The spinless Salpeter equation for a particle of mass 1 in the soft-core Coulomb potential

In the continuum in three dimensions (ħ = c = 1), H = √(p² + 1) + V(r), with V = −0.8/√(r² + 4). Bound the lowest level E for ℓ = 0, 1 and 3. Gaps are relative to the binding energy below 1.

Bounds are rounded outwards (lower ones down, upper ones up). Gaps and other percentages come from the printed numbers.

Two local substitutes for the root give lower bounds. One is Herbst's inequality, which in the sector ℓ is |p| ≥ C/r with C = 2Γ(ℓ/2 + 1)²/Γ(ℓ/2 + ½)². It's applied after √(p² + 1) ≥ s|p| + √(1 − s²) for any s in [0, 1]. The other uses that the square root is operator monotone: for any φ(r), 1 + p² ≥ M = 1 + φ′ + (2ℓ + 2)φ/r − φ², so H ≥ V + √M if M ≥ 0. From above, the root lies below each tangent (1 + p² + μ²)/(2μ), which gives a Schrödinger operator, and Ritz's method can take it exactly in momentum space. All bounds are proved in interval arithmetic. Brackets show the gap to the best bound on the other side.

For ℓ = 0, where the binding energy is about 0.144 (uncertified):
- With C = 2/π and s = 0.35, V + 0.35C/r ≥ −0.1738, with its minimum at r ≈ 1.7, and the mass adds about 0.9367, so E ≥ 0.762 (65%).
- φ = 0.216r e^(−0.2r) gives M = 1 + 0.648e^(−0.2r) − 0.0432r e^(−0.2r) − 0.046656r²e^(−0.4r) and E ≥ 0.8515 (3.0%), tightest at r ≈ 1.2 and 4.5.
- φ = 0.07r e^(−0.2r) + 0.42r/(2 + r) gives M = 1 + 0.21e^(−0.2r) − 0.014r e^(−0.2r) + 1.26/(2 + r) − 0.0049r²e^(−0.4r) − 0.0588r²e^(−0.2r)/(2 + r) − 0.42r/(2 + r)² − 0.1764r²/(2 + r)² and E ≥ 0.8537 (1.5%), tightest at r ≈ 2.1 and 5.5.
- The best φ solves a Klein–Gordon problem: a validated node count shows 1 + p² ≥ max(0.8557 − V, 0)², so E ≥ 0.85570 (0.13%).
- The nonrelativistic tangent μ = 1 adds 1 to the level of p²/2 + V, at most −0.139759, so E ≤ 0.86025 (3.2%).
- The tangent μ = 1.068 adds about 1.002165 to the level of p²/2.136 + V, at most −0.144065, so E ≤ 0.85810 (1.7%).
- The radial function e^(−0.39r) has ⟨V⟩ ≈ −0.210778 and ⟨p²⟩ = 0.1521, so Jensen's inequality would put its kinetic term below 1.073360. Its momentum density, ∝ p²/(p² + 0.1521)⁴, gives about 1.068942, so E ≤ 0.85817 (1.7%).
- Polynomials of 4, 6 and 8 terms times e^(−0.8r) give E ≤ 0.8559638, 0.8558832 and 0.8558823 (1.8 s).
So 0.85570 ≤ E ≤ 0.8558823, a gap of 0.13%. The last Ritz step gained 0.49% of that.

For ℓ = 1, where the binding energy is about 0.0686 (uncertified):
- With C = π/2 and s = 0.37, V + 0.37C/r ≥ −0.03362, with its minimum at r ≈ 4.1, and the mass adds about 0.92903, so E ≥ 0.8954 (53%).
- φ = 0.356r/√(4 + r²) gives M = 1 + 1.78/√(4 + r²) − 0.126736r²/(4 + r²) − 0.356r²/(4 + r²)^(3/2) and E ≥ 0.9302 (1.8%), tightest at r ≈ 6.0.
- φ = 0.304r/√(4 + r²) + 0.0585r/√(25 + r²) gives M = 1 + 1.52/√(4 + r²) + 0.2925/√(25 + r²) − 0.092416r²/(4 + r²) − 0.035568r²/√(100 + 29r² + r⁴) − 0.00342225r²/(25 + r²) − 0.304r²/(4 + r²)^(3/2) − 0.0585r²/(25 + r²)^(3/2) and E ≥ 0.93127 (0.27%), tightest at r ≈ 4.3 and 13.
- The best φ gives E ≥ 0.931405 (0.069%).
- The nonrelativistic tangent μ = 1 adds 1 to the level of p²/2 + V, at most −0.0661544, so E ≤ 0.933846 (3.6%).
- The tangent μ = 1.053 adds about 1.0013338 to the level of p²/2.106 + V, at most −0.0687928, so E ≤ 0.932541 (1.7%).
- The radial function r e^(−0.34r) has ⟨V⟩ ≈ −0.1230982 and ⟨p²⟩ = 0.1156, so Jensen's inequality would put its kinetic term below 1.0562197. Its momentum density, ∝ p⁴/(p² + 0.1156)⁶, gives about 1.0547305, so E ≤ 0.931633 (0.33%).
- Polynomials of 4, 6 and 8 terms times r e^(−0.5r) give E ≤ 0.93145361, 0.93145206 and 0.93145202 (2.0 s).
So 0.931405 ≤ E ≤ 0.93145202, a gap of 0.069%. The last Ritz step gained under 0.1% of that.

For ℓ = 3, where the binding energy is about 0.0200 (uncertified):
- With C = 9π/8 and s = 0.23, V + 0.23C/r ≥ 0, with its minimum at r → ∞, and the mass adds about 0.97319, so E ≥ 0.9731 (34%).
- φ = 0.1999 gives M = 1.5992/r + 0.96003999 and E ≥ 0.97981 (0.94%), tightest at r ≈ 10 and ∞.
- φ = 0.2017 − 0.004r/√(10000 + r²) gives M = 1.6136/r + 0.95931711 − 0.036/√(10000 + r²) + 0.0016136r/√(10000 + r²) − 0.000016r²/(10000 + r²) + 0.004r²/(10000 + r²)^(3/2) and E ≥ 0.979981 (0.080%), tightest at r ≈ 16 and 30.
- The best φ gives E ≥ 0.97999614 (0.0047%).
- The nonrelativistic tangent μ = 1 adds 1 to the level of p²/2 + V, at most −0.019712790, so E ≤ 0.98028721 (1.5%).
- The tangent μ = 1.02 adds about 1.000196078 to the level of p²/2.04 + V, at most −0.020095880, so E ≤ 0.98010020 (0.52%).
- The radial function r³ e^(−0.2r) has ⟨V⟩ ≈ −0.039702070 and ⟨p²⟩ = 0.04, so Jensen's inequality would put its kinetic term below 1.019803903. Its momentum density, ∝ p⁸/(p² + 0.04)¹⁰, gives about 1.019700448, so E ≤ 0.97999838 (0.011%).
- Polynomials of 4, 6 and 8 terms times r³ e^(−0.3r) give E ≤ 0.98001688, 0.97999732 and 0.97999708 (2.3 s).
So 0.97999614 ≤ E ≤ 0.97999708, a gap of 0.0047%. The last Ritz step gained 26% of that.

The step from ℓ = 0 to ℓ = 1 is therefore between 0.07552 and 0.07576.